A spin-1 Coulomb problem with Rashba coupling

In effective atomic units, H = ½p² + (S_xp_y − S_yp_x) − 1/r, with spin-1 matrices S. Enclose E, the lowest level with J_z = L_z + S_z = 2, in the 2D continuum.

Bounds are rounded outwards (lower ones down, upper ones up), and each ε up to which W ≥ 0 is proved is rounded down. Gaps and percentages come from the printed numbers.

Without the attraction, H₀ has the lowest band ½p² − √(p_y² + p_x²). Its minimum is at |p| = 1, where the energy is E₀ = −1²/2 = −0.5.

Absorbing the coupling into a matrix gauge field costs at most (1 + 1)/2, so the diamagnetic inequality gives E ≥ −2 − 1 = −3. Giving 0.195p² to the attraction puts its lowest level in this sector, n = 3/2, at −(2/9)/0.39. Then the band of H₀ − 0.195p² starts at −1²/1.22 = −50/61. Together, E ≥ −1.3895. From above, the trial function r e^(−λr) with n, m, spin = 3/2, 1, +1 has ⟨H⟩ = 0.5λ² − (2/3)λ, and λ = 0.67 gives E ≤ −0.2222.

To prove E ≥ ε, show that H − ε has no negative eigenvalue. For a share t of the kinetic energy, write H − ε = [t(p² + λ²)/2 − 1/r] + W. The bracket is diagonal in the Sturmians, which are Coulomb functions with the common exponent λ and ⟨1/r⟩ = 1. Its entries are tλn − 1, with n = radial nodes + |m| + ½, so only the first few are negative. If W ≥ 0, then W ≥ WP(PWP)⁻¹PW for any projector P (Aronszajn), and with P on a few Sturmians that leaves a finite matrix. For one function φ, with w = ⟨s, Wφ⟩ on each Sturmian s, the determinant changes sign, so that one negative eigenvalue is lifted, if ⟨φ, Wφ⟩ + Σw²/(tλn − 1) < 0. Sturmians left out of a table have w = 0.

Take t = 0.33, λ = 1.5 and ε = −1.12. Then the band of H₀ − 0.165p² starts at −1²/1.34 = −50/67. That is at least ε + tλ²/2 = −0.74875, so W ≥ 0. For the single Sturmian φ with n, m, spin = 3/2, 1, +1,
  Wφ = [1.5075/r − 0.005 + (S_xp_y − S_yp_x)]φ.
The table has each operator's element between s and φ at λ = 1. By scaling, w is their sum with the weights −0.005/1.5 ≈ −0.0033333 and 1, plus 1.5075 for s = φ.
s (n, m, spin) | overlap | S_xp_y − S_yp_x | w | tλn − 1 | w²/(tλn − 1)
3/2, 1, +1 | 3/2 | 0 | 1.503 | −0.2575 | −8.773
5/2, 1, +1 | −√3/2 | 0 | 0.002887 | 0.2375 | 3.5e-5
5/2, 2, 0 | 0 | √6/2 | 1.225 | 0.2375 | 6.318
The last column and ⟨φ, Wφ⟩ = 1.503 add up to −0.95 < 0. That lifts the bracket's only negative entry, so E ≥ −1.12.

A mixture φ = Σ c·s does better, at t = 0.35, λ = 1.2 and ε = −1.051. Then the band of H₀ − 0.175p² starts at −1²/1.3 = −10/13. That covers ε + tλ²/2 = −0.799. With ⟨X⟩ for ⟨s, Xφ⟩ at λ = 1.2,
  w = ⟨s, Wφ⟩ = 0.78·n·c + 0.331⟨1⟩ + ⟨S_xp_y − S_yp_x⟩.
s (n, m, spin) | c | ⟨1⟩ | ⟨S_xp_y − S_yp_x⟩ | w | tλn − 1 | w²/(tλn − 1)
3/2, 1, +1 | 10 | 11.778 | −4.8990 | 10.700 | −0.37 | −309.43
5/2, 1, +1 | 1 | −5.13355 | 0 | 0.25079 | 0.05 | 1.2579
5/2, 2, 0 | −4 | −8.33333 | 12.2474 | 1.6891 | 0.05 | 57.061
7/2, 1, +1 | 0 | −1.1785 | 2.0000 | 1.6099 | 0.47 | 5.5144
7/2, 2, 0 | 0 | 3.7268 | 1.5811 | 2.8147 | 0.47 | 16.856
7/2, 3, −1 | 0 | 0 | −7.7460 | −7.7460 | 0.47 | 127.66
Here Σ cw = 100.5 and the last column sums to −101.1. Their total is negative, so E ≥ −1.051.

Now P takes all Sturmians with n ≤ N. The upper bound is Rayleigh–Ritz's in the same shells, with its own λ, and both are checked in interval arithmetic.
N | functions | λ | t | lower | upper | gap/binding | seconds, given λ
3/2 | 1 | 1.5 | 0.33 | −1.12 | −0.22 | 1.9 | 0.008
5/2 | 3 | 1.4 | 0.306 | −1.025 | −0.69 | 0.71 | 0.009
7/2 | 6 | 1.4 | 0.289 | −0.987 | −0.951 | 0.076 | 0.009
11/2 | 12 | 1.4 | 0.283 | −0.97506 | −0.9728 | 0.0048 | 0.009
15/2 | 18 | 1.4 | 0.282 | −0.974320 | −0.974202 | 2.5e-4 | 0.01
21/2 | 27 | 1.4 | 0.282 | −0.97427909 | −0.97427779 | 2.7e-6 | 0.01
29/2 | 39 | 1.4 | 0.28 | −0.9742786669 | −0.9742786644 | 5.3e-9 | 0.009
The binding energy obeys 0.4742786644 ≤ E₀ − E ≤ 0.4742786669, and relative gaps use its lower end. The earlier lower bounds fall short of the best upper one by 427% (diamagnetic inequality), 88% (shared kinetic energy), 31% (one-function projection) and 16% (mixture).

Perturbation theory from −2/9 adds −1 (|m| = 2) at second order. Its total, −1.222, is below the best lower bound by 52% of the binding energy.

At N = 15/2 and λ = 1.4, a small t leaves more Sturmians with tλn < 1, and a large t makes W ≥ 0 fail sooner:
t | 1/(tλ) | W ≥ 0 is proved up to ε = | lower
0.03 | 23.8 | −0.5449 | none found
0.07 | 10.2 | −0.6063 | none found
0.2 | 3.57 | −0.8210 | −0.97448
0.282 | 2.53 | −0.9728 | −0.974320
0.56 | 1.28 | −1.6852 | −1.686

The best Ritz function's moments (uncertified), with the first trial's in brackets, are ⟨1/r⟩ ≈ 0.641 (0.447), ⟨r⟩ ≈ 1.96 (2.99), ⟨S_xp_y − S_yp_x⟩ ≈ −1.31 (0) and ⟨S_z⟩ ≈ 0.188 (1.00). The weights of abs(m) = 1, 2 and 3 are 0.36144, 0.46554 and 0.17302.

Varying a factor on the coupling:
factor | E₀ | binding at least | at most
0.3 | −0.045 | 0.26385 | 0.26386
0.7 | −0.245 | 0.38121 | 0.38122
1 | −0.5 | 0.47427 | 0.47428
1.4 | −0.98 | 0.59527 | 0.59530

The sector's lowest level of H + g(S_xp_y − S_yp_x) is concave in g, and its slope is the mean ⟨S_xp_y − S_yp_x⟩. So the chords between lower bounds at ±g and E ≤ −0.9742786644 enclose that mean.
g | lower at g | lower at −g | mean ≥ | ≤
0.3 | −1.4104685776 | −0.6262122655 | −1.46 | −1.16
0.03 | −1.0139557176 | −0.9354808572 | −1.323 | −1.293
0.003 | −0.9782068276 | −0.9703592985 | −1.3094 | −1.3064